An organic radical with 9 nuclei, in a field

An electron spin 1/2 has H = 30 Sᶻ + Σ A S·I (model values, MHz) with 1 × ¹³C (I = 1/2, A = 20), 4 × ¹H (I = 1/2, A = 8) and 4 × ¹H (I = 1/2, A = 1). Bound the lowest energy E at M = Sᶻ + Σ Iᶻ = −2, 0 and 3.

Bounds are rounded outwards (lower ones down, upper ones up), and the pieces' minima and the coefficients in Hψ/ψ are rounded down. Gains and percentages come from the printed bounds.

A star of bonds has no sign problem, so by Perron–Frobenius each group's total spin K is maximal in the lowest state, K = (1/2, 2, 2). Give each a piece A S·K + βSᶻ − μm, with m = Sᶻ + Kᶻ. These sum to H − μM if Σβ = 30 + 2μ, and then E ≥ μM + the sum of their minima. Their lower Breit–Rabi levels are −A/4 − μm − ½√(A²(K+½)² + 2Aβm + β²), or AK/2 ± β/2 − μm in the stretched states m = ±(K+½). With μ = 0, β = (23, 6, 1) gives E ≥ −20.240 − 14.042 − 1.851 = −36.133 at every M.

Barta's bound is E ≥ min Hψ/ψ for any ψ > 0, with the off-diagonal elements made negative. View a group as 2K qubits with n up, and take ψ = Π zⁿ. To the diagonal energy, flip-flops add −Σ|A|z(2K − n)/2 with the electron up, and −Σ|A|n/(2z) with it down.

M = −2. The basis state Sᶻ = −1/2, Kᶻ = (1/2, 0, −2) gives E ≤ −(30 + 20×1/2 − 1×2)/2 = −19. With μ = −2.3 the minima are:
  A = 20, β = 11, at m = 0: −5 − ½√(20² + 11²) ≥ −16.413
  A = 8, β = 14, at m = 1/2: −2 + 1.15 − ½√(20² + 112 + 14²) ≥ −14.155
  A = 1, β = 0.4, at m = −5/2 (stretched): 1 − 0.2 − 5.75 ≥ −4.950
So E ≥ −16.413 − 14.155 − 4.950 + 4.6 = −30.918. With z = (1.6, 1.1, 0.071), Hψ/ψ is at least:
  electron up, Σn = 2: −32.742 + 26n₁ + 8.4n₂ + 0.535n₃, least at (0, 0, 2): −31.672
  electron down, Σn = 3: −1 − 16.25n₁ − 7.637n₂ − 7.543n₃, least at (1, 2, 0): −32.524
So E ≥ −32.524 by Barta. Diagonalizing 12 states certifies [−25.2211, −25.2210], with ⟨Kᶻ⟩ ≈ (0.31, 0.02, −1.99).

M = 0. The basis state Sᶻ = −1/2, Kᶻ = (1/2, 2, −2) gives E ≤ −(30 + 20×1/2 + 8×2 − 1×2)/2 = −27. With μ = −1 the minima are:
  A = 20, β = 19, at m = 0: −5 − ½√(20² + 19²) ≥ −18.794
  A = 8, β = 6, at m = 3/2: −2 + 1.5 − ½√(20² + 144 + 6²) ≥ −12.542
  A = 1, β = 3, at m = −5/2 (stretched): 1 − 1.5 − 2.5 ≥ −3.000
So E ≥ −18.794 − 12.542 − 3.000 = −34.336. With z = (1.7, 1.7, 1), Hψ/ψ is at least:
  electron up, Σn = 4: −45.2 + 27n₁ + 10.8n₂ + n₃, least at (0, 0, 4): −41.2
  electron down, Σn = 5: −1 − 15.883n₁ − 6.353n₂ − n₃, least at (1, 4, 0): −42.295
So E ≥ −42.295 by Barta. Diagonalizing 18 states certifies [−30.3316, −30.3315], with ⟨Kᶻ⟩ ≈ (0.46, 1.97, −1.99).

M = 3. The basis state Sᶻ = −1/2, Kᶻ = (1/2, 2, 1) gives E ≤ −(30 + 20×1/2 + 8×2 + 1×1)/2 = −28.5. With μ = −0.3 the minima are:
  A = 20, β = 22, at m = 0: −5 − ½√(20² + 22²) ≥ −19.867
  A = 8, β = 5.4, at m = 3/2: −2 + 0.45 − ½√(20² + 129.6 + 5.4²) ≥ −13.370
  A = 1, β = 2, at m = 1/2: −0.25 + 0.15 − ½√(2.5² + 2 + 2²) ≥ −1.850
So E ≥ −19.867 − 13.370 − 1.850 − 0.9 = −35.987. With z = (2.77, 5.57, 51.6), Hψ/ψ is at least:
  electron up, Σn = 7: −219.02 + 37.7n₁ + 26.28n₂ + 26.3n₃, least at (0, 4, 3): −35
  electron down, Σn = 8: −1 − 13.611n₁ − 4.719n₂ − 0.51n₃, least at (1, 4, 3): −35.017
So E ≥ −35.017 by Barta. Diagonalizing 8 states certifies [−31.6734, −31.6733], with ⟨Kᶻ⟩ ≈ (0.46, 1.98, 1.01).

Each bound's distance from the upper end of E's enclosure, relative to that end's gain below the basis state. The last two bounds optimize a log ψ that is quadratic in the n's:
M | gain | pieces | Barta | quadratic, lower | quadratic, upper
−2 | 6.221 | 92% | 117% | −25.254 (0.53%) | −25.2203 (0.011%)
0 | 3.3315 | 120% | 359% | −30.3318 (<0.01%) | −30.3315 (<0.01%)
3 | 3.1733 | 136% | 105% | −31.6734 (<0.01%) | −31.6733 (<0.01%)